Choosing moments to bound the energy of a C₁₀H₁₀ dianion with one triangle in the Hubbard model

The neutral parent is C₁₀H₁₀, with the SMILES C=CC=CC=C1C(=C)C1=C. Its 10 carbons, numbered in that order, have one π orbital each, and the 10 bonds are 1–2–…–8, 9–10, 6–9 and 7–9. The Hamiltonian is H = −Σ tᵢⱼhᵢⱼ + U Σ nᵢ↑nᵢ↓, where hᵢⱼ = Σσ (c†ᵢσ cⱼσ + h.c.) hops along a bond. The hopping tᵢⱼ is 0.9 on 2–3, 4–5, 6–7, 6–9 and 7–9, and 1.1 on the other bonds, with U = 4.

E₀ is the lowest energy of this finite lattice model with 12 π electrons. Which of nine families of constraints raise a lower bound on it most cheaply?

Bounds are rounded outwards (lower ones down, upper ones up). Unless stated otherwise, gaps and percentages come from the printed numbers.

The Hückel levels are −2.357, −1.728, −1.112, −0.738, −0.453, 0.385, 0.930, 1.533, 1.638 and 1.903, so 12 free electrons close a shell below a gap of 0.545, at a total of −12.01. With the interaction, the best determinant found, which breaks spin symmetry with |n↑ − n↓| up to 0.77, gives E₀ ≤ 1.618, and a Lanczos vector of spin 0 over 44,100 determinants gives E₀ ≤ 0.250. Their difference, 1.368, serves as the correlation energy.

A ground state makes the matrix ⟨A†B⟩ positive semidefinite for A, B in any list of operators, and has ⟨A†(Σnᵢ − 12)⟩ = 0, so the least ⟨H⟩ under these conditions is a lower bound. The first list has 1, cᵢσ, nᵢ, nᵢ↑nᵢ↓, cᵢ↑cᵢ↓, the spins Sᵢ and their adjoints. Averaging over spin rotations and the symmetry (7↔9, 8↔10) leaves 231 unknown moments, and the bound is −4.010. No state has the optimal moments found. They make atom 7 empty, single and double with probabilities p₀ = 0.000, p₁ = 0.998 and p₂ = 0.002, for which Cauchy–Schwarz limits √(⟨h₆₇⟩² + ⟨h₇₈⟩² + ⟨h₇₉⟩²) to √(8p₁)(√p₀ + √p₂) = 0.13, yet they have √(0.915² + 1.459² + 0.762²) = 1.88.

At atom 6 the equations of motion are
  [c₆↑, H] = −1.1c₅↑ − 0.9c₇↑ − 0.9c₉↑ + 4n₆↓c₆↑,
  [n₆↓c₆↑, H] = 4n₆↓c₆↑ − 1.1(n₆↓c₅↑ − S⁻₆c₅↓ + c†₅↓c₆↑c₆↓) − 0.9(n₆↓c₇↑ − S⁻₆c₇↓ + c†₇↓c₆↑c₆↓) − 0.9(n₆↓c₉↑ − S⁻₆c₉↓ + c†₉↓c₆↑c₆↓).
They suggest some of these nine candidates, each taken together with adjoints, spin-rotated images and i ↔ j:
- Hubbard operators: nᵢ↓cᵢ↑ on the 10 atoms
- bond hops: c†ᵢσ cⱼσ′ on the 10 bonds
- bond pairs: cᵢσ cⱼσ′ on the 10 bonds
- spin-dressed electrons: Sᶻᵢcⱼ↑ + S⁻ᵢcⱼ↓ on the 10 bonds
- pair-dressed holes: c†ⱼ↓cᵢ↑cᵢ↓ on the 10 bonds
- electron triples: cᵢ↑cᵢ↓cⱼ↑ on the 10 bonds
- spin twists: Sᵢ×Sⱼ on the 10 bonds
- distant spin dressings: Sᶻᵢcₖ↑ + S⁻ᵢcₖ↓ on the 10 pairs i, k two bonds apart
- three-site density matrices: ρ ⪰ 0 on the 11 connected triples

Each round tries every candidate left. The table gives the share of the remaining gap that it closes, and in brackets the moments that it adds. Of those that close at least 2% and a third of the round's largest share, the best per added moment is kept. A row ends when its family is kept. We stop after six rounds. Figures for sets whose bounds aren't printed use unrounded values.

candidate | round 1 | round 2 | round 3 | round 4 | round 5 | round 6
Hubbard operators | 76% (91)
bond hops | 74% (275) | 25% (260) | 4% (235) | 3% (189) | 3% (189) | 6% (174)
bond pairs | 29% (125) | 1% (110) | 0% (101) | 0.1% (76) | 0.4% (76) | 0.1% (76)
spin-dressed electrons | 0% (227) | 69% (301)
pair-dressed holes | 53% (211) | 16% (296) | 7% (453) | 17% (367)
electron triples | 0% (153) | 0% (137) | <0.1% (128) | 0.1% (77) | 1% (77) | 0.3% (77)
spin twists | 0% (26) | 0% (26) | 1% (26) | <0.1% (17) | <0.1% (17) | 0.2% (17)
distant spin dressings | 0% (216) | 21% (291) | 21% (452) | 16% (424) | 18% (558)
three-site density matrices | 78% (562) | 57% (518) | 33% (432)

round | added | moments | largest block | seconds for the kept set | E₀ ≥ | gap/correlation energy
1 | Hubbard operators | 322 | 16 | 0.2 | −0.793 | 76%
2 | spin-dressed electrons | 623 | 31 | 0.5 | −0.076 | 24%
3 | three-site density matrices | 1055 | 31 | 1.5 | 0.031 | 16%
4 | pair-dressed holes | 1422 | 46 | 2.9 | 0.068 | 13%
5 | distant spin dressings | 1980 | 60 | 6.3 | 0.101 | 11%
6 | bond hops | 2154 | 60 | 8.8 | 0.110 | 10%

The spin-dressed electrons work together with the Hubbard operators: they raise the bound by under 0.001 in round 1, but by 0.717 in round 2. Once the Hubbard operators are in, the gain from three-site density matrices falls from 3.328 to 0.599. Leaving one family out of the final set multiplies its gap by 1.78 (Hubbard operators), 1.72 (spin-dressed electrons), 1.48 (three-site density matrices), 1.22 (pair-dressed holes), 1.25 (distant spin dressings) and 1.06 (bond hops).

Here are some uncertified moments of the optima found, beside the symmetry-averaged trial state's. Spin correlations are left out where the energy needn't fix them yet.

moment | round 1 | round 2 | round 6 | trial state
⟨n₁⟩ | 1.174 | 1.179 | 1.200 | 1.184
⟨n₂⟩ | 1.240 | 1.185 | 1.190 | 1.168
⟨n₃⟩ | 1.199 | 1.256 | 1.269 | 1.288
⟨n₄⟩ | 1.232 | 1.224 | 1.215 | 1.214
⟨n₅⟩ | 1.227 | 1.230 | 1.224 | 1.227
⟨n₁↑n₁↓⟩ | 0.199 | 0.218 | 0.238 | 0.227
⟨n₂↑n₂↓⟩ | 0.278 | 0.252 | 0.261 | 0.245
⟨n₃↑n₃↓⟩ | 0.234 | 0.302 | 0.318 | 0.337
⟨n₄↑n₄↓⟩ | 0.263 | 0.273 | 0.269 | 0.276
⟨n₅↑n₅↓⟩ | 0.260 | 0.275 | 0.272 | 0.281
⟨h₁₂⟩ | 1.327 | 1.244 | 1.237 | 1.288
⟨h₂₃⟩ | 0.856 | 0.998 | 0.968 | 0.935
⟨h₃₄⟩ | 1.187 | 1.083 | 1.091 | 1.078
⟨h₄₅⟩ | 0.904 | 0.989 | 0.989 | 1.031
⟨h₅₆⟩ | 1.159 | 1.071 | 1.048 | 0.991
⟨S₁·S₂⟩ | – | −0.344 | −0.331 | −0.370
⟨S₂·S₃⟩ | – | −0.188 | −0.158 | −0.143
⟨S₃·S₄⟩ | – | −0.203 | −0.210 | −0.196
⟨S₄·S₅⟩ | – | −0.228 | −0.222 | −0.238

The mean occupations per one-electron orbital, each rounded on its own, are:

level | round 1 | round 2 | round 6 | trial state
−2.357 | 2.000 | 1.938 | 1.921 | 1.921
−1.728 | 1.999 | 1.919 | 1.895 | 1.897
−1.112 | 1.966 | 1.888 | 1.888 | 1.868
−0.738 | 1.851 | 1.835 | 1.826 | 1.819
−0.453 | 1.722 | 1.811 | 1.858 | 1.855
0.385 | 1.095 | 1.566 | 1.626 | 1.755
0.930 | 0.613 | 0.507 | 0.429 | 0.339
1.533 | 0.297 | 0.209 | 0.202 | 0.195
1.638 | 0.268 | 0.193 | 0.200 | 0.195
1.903 | 0.189 | 0.133 | 0.156 | 0.156

With the multipliers checked in interval arithmetic, the families kept give 0.110 ≤ E₀ ≤ 0.250. For other values of U, here is the bracket with the first list and Hubbard operators, and the share of it that one more family closes.

U | 1 | 2 | 8 | 16
E₀ ≤ | −8.518 | −5.345 | 9.782 | 26.806
E₀ ≥ | −8.677 | −5.814 | 8.111 | 24.709
bond hops | 14% | 23% | 19% | 12%
bond pairs | 0% | <0.1% | 0.4% | <0.1%
spin-dressed electrons | 67% | 68% | 69% | 69%
pair-dressed holes | 14% | 14% | 11% | 5%
electron triples | 0% | 0% | 0% | 0%
spin twists | 0% | 0% | 0% | 0%
distant spin dressings | 27% | 20% | 23% | 20%
three-site density matrices | 43% | 51% | 68% | 78%